Three-index conditions on a few orbitals: KrC⁺, (9e, 7o)

The bond length is set to 2.08 Å. H is the Coulomb Hamiltonian of 9 electrons in the 7 natural orbitals of a ²B₁ CASSCF/def2-SVP solution, with 16 inner orbitals (9 a₁, 1 a₂, 3 b₁, 3 b₂) kept full. This finite model is defined by its integrals in double precision, and its lower bounds say nothing about the continuum.

Orbitals (C2v labels; main atomic weights):
1 (b₁), 2 (b₂): Kr 4pπ
3 (a₁): σ; Kr 4p 66%, C 2s 19%
4 (a₁): σ on C; C 2s 79%, Kr 4p 11%
5 (b₁), 6 (b₂): C 2pπ
7 (a₁): σ*; C 2p 72%, Kr 4p 21%

The determinant Φ with occupations |2222100⟩ and unpaired spins up lies at −2788.9274 hartree. E is H's lowest doublet eigenvalue, in millihartree (mEh) from there, and −E will be called the correlation energy. On which orbitals must T1 and T2′ be imposed to mend the DQG lower bound?

Energy bounds are rounded outwards (lower ones down, upper ones up). The gaps and percentages that follow come from the printed numbers.

⟨H⟩ is linear in the one- and two-electron density matrices (the moments), so its minimum under conditions that every state obeys is a lower bound, here certified in interval arithmetic. The minimizing moments are called the optimum. With annihilators a, occupations n = a†a and their total N, ⟨B†B⟩ ≥ 0 for any linear combination B of monomials aa (D), a†a† (Q) or a†a (G). For aaa (T1) or a†aa (T2), the three-electron terms cancel in ⟨B†B + BB†⟩ ≥ 0. T2′ is ⟨B†B + CC†⟩ ≥ 0, where C is of type a†aa and B adds single annihilators to it. With S_z = S = 1/2, the sum rules are ⟨X(N↑ − 5)⟩ = ⟨X(N↓ − 4)⟩ = ⟨XS₊⟩ = 0 for X = 1 or a†a.

Full CI (124 ²B₁ functions) gives a state Ψ with the leading weights |2222100⟩ 0.939, |2220120⟩ 0.027, |2220102⟩ 0.015, |2202102⟩ 0.0048, |2211120⟩ 0.0031, |2112111⟩ 0.0022 and occupations 1.998, 1.995, 1.979, 1.908, 1.002, 0.066, 0.053. Ψ proves E ≤ −50.5046 and is numerically exact, so a lower bound's gap to that is its own slack. DQG gives E ≥ −53.49 in 0.2 s, a gap of 2.9854 mEh, or 5.9% of the correlation energy.

Restricted to k orbitals, T1 and T2′ are matrices with one row for each operator, or C(2k,3) + 2k C(2k,2) + 2k rows. The DQG optimum, with (uncertified) occupations 1.998, 1.993, 1.974, 1.899, 0.997, 0.081, 0.058, violates them by over 10⁻⁵ on 7 of the 21 pairs, 26 of the 35 triples and 34 of the 35 quadruples of orbitals. An eigenvalue is the least value of a condition's mean square over B with coefficients of norm 1. Each line below adds the conditions on one of the most violated sets to DQG, or on all sets of a size at once, as separate matrices.
orbitals | rows | lowest eigenvalue | E ≥ | DQG gap closed
{5,7} | 32 | −0.0013 | −53.48 | 0.3%
{1,5} | 32 | −0.0011 | −53.46 | 1.0%
{3,4,7} | 116 | −0.0036 | −52.57 | 31%
{4,6,7} | 116 | −0.0026 | −53.37 | 4.0%
{4,5,7} | 116 | −0.0019 | −53.46 | 1.0%
{3,4,6,7} | 288 | −0.0079 | −52.021 | 49%
{3,4,5,7} | 288 | −0.0041 | −52.195 | 43%
{2,3,4,7} | 288 | −0.0037 | −52.462 | 34%
{1,3,4,7} | 288 | −0.0036 | −52.53 | 32%
all pairs | 672 | – | −53.45 | 1.3%
all triples | 4060 | – | −52.435 | 35%

Now grow the best of those quadruples, 3 [σ], 4 [σ on C], 6 [C 2pπ] and 7 [σ*], by adding each time the orbital that exposes the lowest eigenvalue. The DQG optimum violates T1 on the set. Take B₁ = a₇↓a₇↑a₆↓ and B₂ = a₆↓a₄↓a₄↑ (braces are anticommutators).
rounded mean of | Ψ | DQG
{B₁†, B₁} = n₆↓n₇↑n₇↓ + (1−n₆↓)(1−n₇↑)(1−n₇↓) = 1 − n₆↓ − n₇↑ − n₇↓ + n₆↓n₇↑ + n₆↓n₇↓ + n₇↑n₇↓ | 0.9404 | 0.9407
{B₂†, B₂} = n₄↑n₄↓n₆↓ + (1−n₄↑)(1−n₄↓)(1−n₆↓) | 0.0166 | 0.0161
{B₁†, B₂} = [n₆↓ + (1−n₆↓)]a†₇↑a†₇↓a₄↓a₄↑ = a†₇↑a†₇↓a₄↓a₄↑ | −0.1196 | −0.1299
In the last column the cross term's size exceeds the Cauchy–Schwarz limit √(0.9407×0.0161) = 0.1231. For B = B₁ + 7B₂, ⟨B†B + BB†⟩ = 0.9407 + 49×0.0161 − 14×0.1299 = −0.0890, against 0.0794 in Ψ.
The DQG optimum violates T2′ on the set. Take B₁ = a†₄↓a₇↑a₆↓ and B₂ = a†₇↓a₆↓a₄↑.
rounded mean of | Ψ | DQG
{B₁†, B₁} = (1−n₄↓)n₆↓n₇↑ + n₄↓(1−n₆↓)(1−n₇↑) = n₄↓ − n₄↓n₆↓ − n₄↓n₇↑ + n₆↓n₇↑ | 0.9415 | 0.9418
{B₂†, B₂} = n₄↑n₆↓(1−n₇↓) + (1−n₄↑)(1−n₆↓)n₇↓ | 0.0184 | 0.0166
{B₁†, B₂} = [n₆↓ + (1−n₆↓)]a†₇↑a†₇↓a₄↓a₄↑ = a†₇↑a†₇↓a₄↓a₄↑ | −0.1196 | −0.1299
In the last column the cross term's size exceeds the Cauchy–Schwarz limit √(0.9418×0.0166) = 0.1250. For B = B₁ + 7B₂, ⟨B†B + BB†⟩ = 0.9418 + 49×0.0166 − 14×0.1299 = −0.0634, against 0.1687 in Ψ. With 288 rows on {3,4,6,7} (0.3 s), E ≥ −52.021: 49% of the DQG gap is closed.

Adding orbital 1, 2 or 5 would expose an eigenvalue of −0.0010, −0.0025 or −0.0033, so 5 [C 2pπ] is next. The previous optimum violates T1 on the enlarged set. Take B₁ = a₇↓a₇↑a₆↑, B₂ = a₆↑a₄↓a₄↑ and B₃ = a₆↑a₅↓a₅↑.
rounded mean of | Ψ | optimum
{B₁†, B₁} = n₆↑n₇↑n₇↓ + (1−n₆↑)(1−n₇↑)(1−n₇↓) = 1 − n₆↑ − n₇↑ − n₇↓ + n₆↑n₇↑ + n₆↑n₇↓ + n₇↑n₇↓ | 0.9401 | 0.9274
{B₂†, B₂} = n₄↑n₄↓n₆↑ + (1−n₄↑)(1−n₄↓)(1−n₆↑) | 0.0172 | 0.0299
{B₃†, B₃} = n₅↑n₅↓n₆↑ + (1−n₅↑)(1−n₅↓)(1−n₆↑) | 0.0002 | 0.0005
{B₁†, B₂} = [n₆↑ + (1−n₆↑)]a†₇↑a†₇↓a₄↓a₄↑ = a†₇↑a†₇↓a₄↓a₄↑ | −0.1196 | −0.1255
{B₁†, B₃} = [n₆↑ + (1−n₆↑)]a†₇↑a†₇↓a₅↓a₅↑ = a†₇↑a†₇↓a₅↓a₅↑ | 0.0000 | 0.0000
{B₂†, B₃} = [n₆↑ + (1−n₆↑)]a†₄↑a†₄↓a₅↓a₅↑ = a†₄↑a†₄↓a₅↓a₅↑ | 0.0000 | −0.0041
For B = B₁ + 5B₂ + 17B₃, the last column gives ⟨B†B + BB†⟩ = 0.9274 + 25×0.0299 + 289×0.0005 − 10×0.1255 + 34×0.0000 − 170×0.0041 = −0.1326, against 0.2319 in Ψ.
The previous optimum violates T2′ on the enlarged set. Take B₁ = a†₅↑a₇↓a₄↓ and B₂ = a†₅↑a₇↓a₃↓.
rounded mean of | Ψ | optimum
{B₁†, B₁} = n₄↓(1−n₅↑)n₇↓ + (1−n₄↓)n₅↑(1−n₇↓) = n₅↑ − n₄↓n₅↑ + n₄↓n₇↓ − n₅↑n₇↓ | 0.0282 | 0.0284
{B₂†, B₂} = n₃↓(1−n₅↑)n₇↓ + (1−n₃↓)n₅↑(1−n₇↓) | 0.0020 | 0.0011
{B₁†, B₂} = [(1−n₅↑)n₇↓ − n₅↑(1−n₇↓)]a†₄↓a₃↓ = −(n₅↑ − n₇↓)a†₄↓a₃↓ | −0.0073 | −0.0075
In the last column the cross term's size exceeds the Cauchy–Schwarz limit √(0.0284×0.0011) = 0.0056. For B = B₁ + 3B₂, ⟨B†B + BB†⟩ = 0.0284 + 9×0.0011 − 6×0.0075 = −0.0067, against 0.0024 in Ψ. With 580 rows on {3,4,5,6,7} (0.4 s), E ≥ −51.406: 70% of the DQG gap is closed.

Adding orbital 1 or 2 would expose an eigenvalue of −0.0010 or −0.0025, so 2 [Kr 4pπ] is next. The previous optimum violates T1 on the enlarged set. Take B₁ = a₄↓a₃↓a₂↑, B₂ = a₇↓a₃↓a₂↑ and B₃ = a₇↓a₆↑a₄↓.
rounded mean of | Ψ | optimum
{B₁†, B₁} = n₂↑n₃↓n₄↓ + (1−n₂↑)(1−n₃↓)(1−n₄↓) = 1 − n₂↑ − n₃↓ − n₄↓ + n₂↑n₃↓ + n₂↑n₄↓ + n₃↓n₄↓ | 0.94182 | 0.94101
{B₂†, B₂} = n₂↑n₃↓n₇↓ + (1−n₂↑)(1−n₃↓)(1−n₇↓) | 0.01689 | 0.01752
{B₃†, B₃} = n₄↓n₆↑n₇↓ + (1−n₄↓)(1−n₆↑)(1−n₇↓) | 0.00083 | 0.00053
{B₁†, B₂} = [n₂↑n₃↓ − (1−n₂↑)(1−n₃↓)]a†₄↓a₇↓ = −(1 − n₂↑ − n₃↓)a†₄↓a₇↓ | 0.00224 | 0.00263
{B₁†, B₃} = [n₄↓ + (1−n₄↓)]a†₂↑a†₃↓a₇↓a₆↑ = a†₂↑a†₃↓a₇↓a₆↑ | 0.02341 | 0.02428
{B₂†, B₃} = [n₇↓ + (1−n₇↓)]a†₂↑a†₃↓a₆↑a₄↓ = a†₂↑a†₃↓a₆↑a₄↓ | 0.00173 | 0.00254
For B = B₁ + 4B₂ − 26B₃, the last column gives ⟨B†B + BB†⟩ = 0.94101 + 16×0.01752 + 676×0.00053 + 8×0.00263 − 52×0.02428 − 208×0.00254 = −0.19023, against 0.21390 in Ψ.
The previous optimum violates T2′ on the enlarged set. Take B₁ = a†₅↑a₆↓a₅↓ and B₂ = a†₆↑a₆↓a₂↓.
rounded mean of | Ψ | optimum
{B₁†, B₁} = (1−n₅↑)n₅↓n₆↓ + n₅↑(1−n₅↓)(1−n₆↓) = n₅↑ − n₅↑n₅↓ − n₅↑n₆↓ + n₅↓n₆↓ | 0.9643 | 0.9606
{B₂†, B₂} = n₂↓(1−n₆↑)n₆↓ + (1−n₂↓)n₆↑(1−n₆↓) | 0.0002 | 0.0001
{B₁†, B₂} = −[n₆↓ + (1−n₆↓)]a†₅↓a†₆↑a₅↑a₂↓ = −a†₅↓a†₆↑a₅↑a₂↓ | −0.0138 | −0.0225
In the last column the cross term's size exceeds the Cauchy–Schwarz limit √(0.9606×0.0001) = 0.0098. For B = B₁ + 28B₂, ⟨B†B + BB†⟩ = 0.9606 + 784×0.0001 − 56×0.0225 = −0.2210, against 0.3483 in Ψ. With 1,024 rows on {2,3,4,5,6,7} (1.0 s), E ≥ −50.842: 89% of the DQG gap is closed.

Orbital 1 [Kr 4pπ] comes last. With 1,652 rows on {1,2,3,4,5,6,7} (2.4 s), E ≥ −50.5310: 99.1% of the DQG gap is closed, and 0.0264 mEh (0.052% of the correlation energy) is left.

Leaving one orbital out loses part of the full gain, from DQG to T1 and T2′ on all orbitals:
orbital | occupation in Ψ | E ≥ | share of the full gain lost
1 [Kr 4pπ] | 1.998 | −50.842 | 11%
2 [Kr 4pπ] | 1.995 | −51.110 | 20%
3 [σ] | 1.979 | −52.74 | 75%
4 [σ on C] | 1.908 | −52.98 | 83%
5 [C 2pπ] | 1.002 | −51.312 | 26%
6 [C 2pπ] | 0.066 | −51.865 | 45%
7 [σ*] | 0.053 | −52.96 | 82%

So 5 of the 7 orbitals, with 35% of the rows, bring 70% of what all 7 gain.